A donor in a parabolic dot and a tilted magnetic field

The dot has frequency 0.5 along an axis at sin²θ = 0.64 to z, and 4 across it, and B = 2 lies along z. In effective atomic units and without spin, H = ½(p + A)² + 2.96x² + 8y² + 5.165z² − 7.56xz − 1/r, with A = (−y, x, 0). Enclose E, the lowest level with even parity under inversion, in the 3D continuum.

Bounds, including intermediate ones, are rounded outwards (lower ones down, upper ones up). Gaps and percentages come from the printed numbers.

Expanded, H = H₀ − 1/r with H₀ = ½p² + 3.46x² + 8.5y² + 5.165z² − 7.56xz + L_z. Its normal modes have Ω⁶ − 36.25Ω⁴ + 305.32Ω² − 64 = 0, or Ω = 0.4638, 3.580 and 4.819. So its spectrum in the sector starts at E₀ ≈ 4.431.

By the diamagnetic inequality, 0.2(p + A)² − 1/r ≥ −0.5/0.4. The rest of H is at least 3.377, so E ≥ 2.127. Giving 0.135p² to the attraction puts its level n = 1 at −0.5/0.27. Then H₀ − 0.135p² has Ω⁶ − 27.0025Ω⁴ + 162.53Ω² − 1.0903 = 0, or Ω = 0.081950, 3.0072 and 4.2371, so it's at least 3.663. Together, E ≥ 1.811. From above, the trial function e^(−λr) with nℓ, m = 1s, 0 has ⟨H⟩ = 0.5λ² − λ + 17.125/λ², and λ = 2.7 gives E ≤ 3.295.

To prove E ≥ ε, show that H − ε has no negative eigenvalue. For a share t of the kinetic energy, write H − ε = [t(p² + λ²)/2 − 1/r] + W. The bracket is diagonal in the Sturmians, which are Coulomb functions with the common exponent λ and ⟨1/r⟩ = 1. Its entries are tλn − 1, with n = radial nodes + ℓ + 1, so only the first few are negative. If W ≥ 0, then W ≥ WP(PWP)⁻¹PW for any projector P (Aronszajn), and with P on a few Sturmians that leaves a finite matrix. For one function φ, with w = ⟨s, Wφ⟩ on each Sturmian s, the determinant changes sign, so that one negative eigenvalue is lifted, if ⟨φ, Wφ⟩ + Σw²/(tλn − 1) < 0. Sturmians left out of a table have w = 0.

Take t = 0.233, λ = 3.5 and ε = 2.35. Then H₀ − 0.1165p² has Ω⁶ − 28.270Ω⁴ + 179.45Ω² − 6.1046 = 0, or Ω = 0.18494, 3.0909 and 4.3223, so it's at least 3.7990. That is at least ε + tλ²/2 = 3.777125, so W ≥ 0. For the single Sturmian φ with nℓ, m = 1s, 0, which L_z annihilates,
  Wφ = [2.6845/r − 8.475 + 3.46x² + 8.5y² + 5.165z² − 7.56xz]φ.
The table has each operator's element between s and φ at λ = 1. By scaling, w is their sum with the weights −8.475/3.5 ≈ −2.42143, 3.46/3.5³ ≈ 0.0806997, 8.5/3.5³ ≈ 0.198251, 5.165/3.5³ ≈ 0.120466 and −7.56/3.5³ ≈ −0.176327, plus 2.6845 for s = φ.
s (nℓ, m) | overlap | x² | y² | z² | xz | w | tλn − 1 | w²/(tλn − 1)
1s, 0 | 1 | 1 | 1 | 1 | 0 | 0.6625 | −0.1845 | −2.379
2s, 0 | −√2/2 | −3√2/2 | −3√2/2 | −3√2/2 | 0 | 0.8649 | 0.631 | 1.186
3s, 0 | 0 | √3 | √3 | √3 | 0 | 0.6918 | 1.4465 | 0.3309
3d, 2 | 0 | 3/2 | −3/2 | 0 | 0 | −0.1763 | 1.4465 | 0.02149
3d, 1 | 0 | 0 | 0 | 0 | −3/2 | 0.2645 | 1.4465 | 0.04837
3d, 0 | 0 | −√6/2 | −√6/2 | √6 | 0 | −0.04656 | 1.4465 | 0.0015
3d, −1 | 0 | 0 | 0 | 0 | 3/2 | −0.2645 | 1.4465 | 0.04837
3d, −2 | 0 | 3/2 | −3/2 | 0 | 0 | −0.1763 | 1.4465 | 0.02149
4s, 0 | 0 | −1/2 | −1/2 | −1/2 | 0 | −0.1997 | 2.262 | 0.01763
4d, 2 | 0 | −√6/4 | √6/4 | 0 | 0 | 0.07199 | 2.262 | 0.0023
4d, 1 | 0 | 0 | 0 | 0 | √6/4 | −0.1080 | 2.262 | 0.0052
4d, 0 | 0 | 1/2 | 1/2 | −1 | 0 | 0.01901 | 2.262 | 1.6e-4
4d, −1 | 0 | 0 | 0 | 0 | −√6/4 | 0.1080 | 2.262 | 0.0052
4d, −2 | 0 | −√6/4 | √6/4 | 0 | 0 | 0.07199 | 2.262 | 0.0023
The last column and ⟨φ, Wφ⟩ = 0.6625 add up to −0.026 < 0. That lifts the bracket's only negative entry, so E ≥ 2.35.

Now P takes all Sturmians with n ≤ N. The upper bound is Rayleigh–Ritz's in the same shells, with its own λ, and both are checked in interval arithmetic.
N | functions | λ | t | lower | upper | gap/binding | seconds, given λ
1 | 1 | 3.5 | 0.233 | 2.36 | 3.30 | 0.50 | 0.05
2 | 2 | 4.5 | 0.155 | 2.43 | 2.91 | 0.26 | 0.02
3 | 8 | 4 | 0.183 | 2.478 | 2.67 | 0.10 | 0.03
5 | 29 | 4 | 0.177 | 2.541 | 2.571 | 0.016 | 0.04
7 | 72 | 6 | 0.0915 | 2.5530 | 2.5589 | 0.0031 | 0.08
10 | 190 | 6 | 0.0914 | 2.55567 | 2.55640 | 3.9e-4 | 0.3
14 | 504 | 5 | 0.1246 | 2.555892 | 2.555942 | 2.7e-5 | 4
With E₀ ≈ 4.4311474, the binding energy obeys 1.875205 ≤ E₀ − E ≤ 1.875256, and relative gaps use its lower end. The earlier lower bounds fall short of the best upper one by 23% (diamagnetic inequality), 40% (shared kinetic energy) and 11% (one-function projection).

Keeping only the lowest angular momenta, at N = 10 and the same λ, with t searched afresh:
max ℓ | its weight in ψ at N = 14 (uncertified) | lower | upper
0 | 0.9324 | 2.482 | 2.82
2 | 0.0604 | 2.544 | 2.596
4 | 0.0062 | 2.5535 | 2.5637
6 | 8.7e-4 | 2.55534 | 2.5577

The best Ritz function's moments (uncertified), with the first trial's in brackets, are ⟨1/r⟩ ≈ 2.22 (2.70), ⟨x²⟩ ≈ 0.214 (0.137), ⟨y²⟩ ≈ 0.102 (0.137), ⟨z²⟩ ≈ 0.171 (0.137), ⟨xz⟩ ≈ 0.0838 (0) and ⟨L_z⟩ ≈ −0.0520 (0).

Other levels, bounded the same way:
sector | level | lower | upper | level − E ≥ | ≤
odd ℓ | 1 | 4.062 | 4.097 | 1.506 | 1.542

Varying a factor on the confining frequencies:
factor | E₀ | binding at least | at most
0.3 | 1.756 | 1.3366 | 1.3367
0.7 | 3.226 | 1.6597 | 1.6598
1 | 4.431 | 1.8752 | 1.8753
1.4 | 6.081 | 2.1292 | 2.1296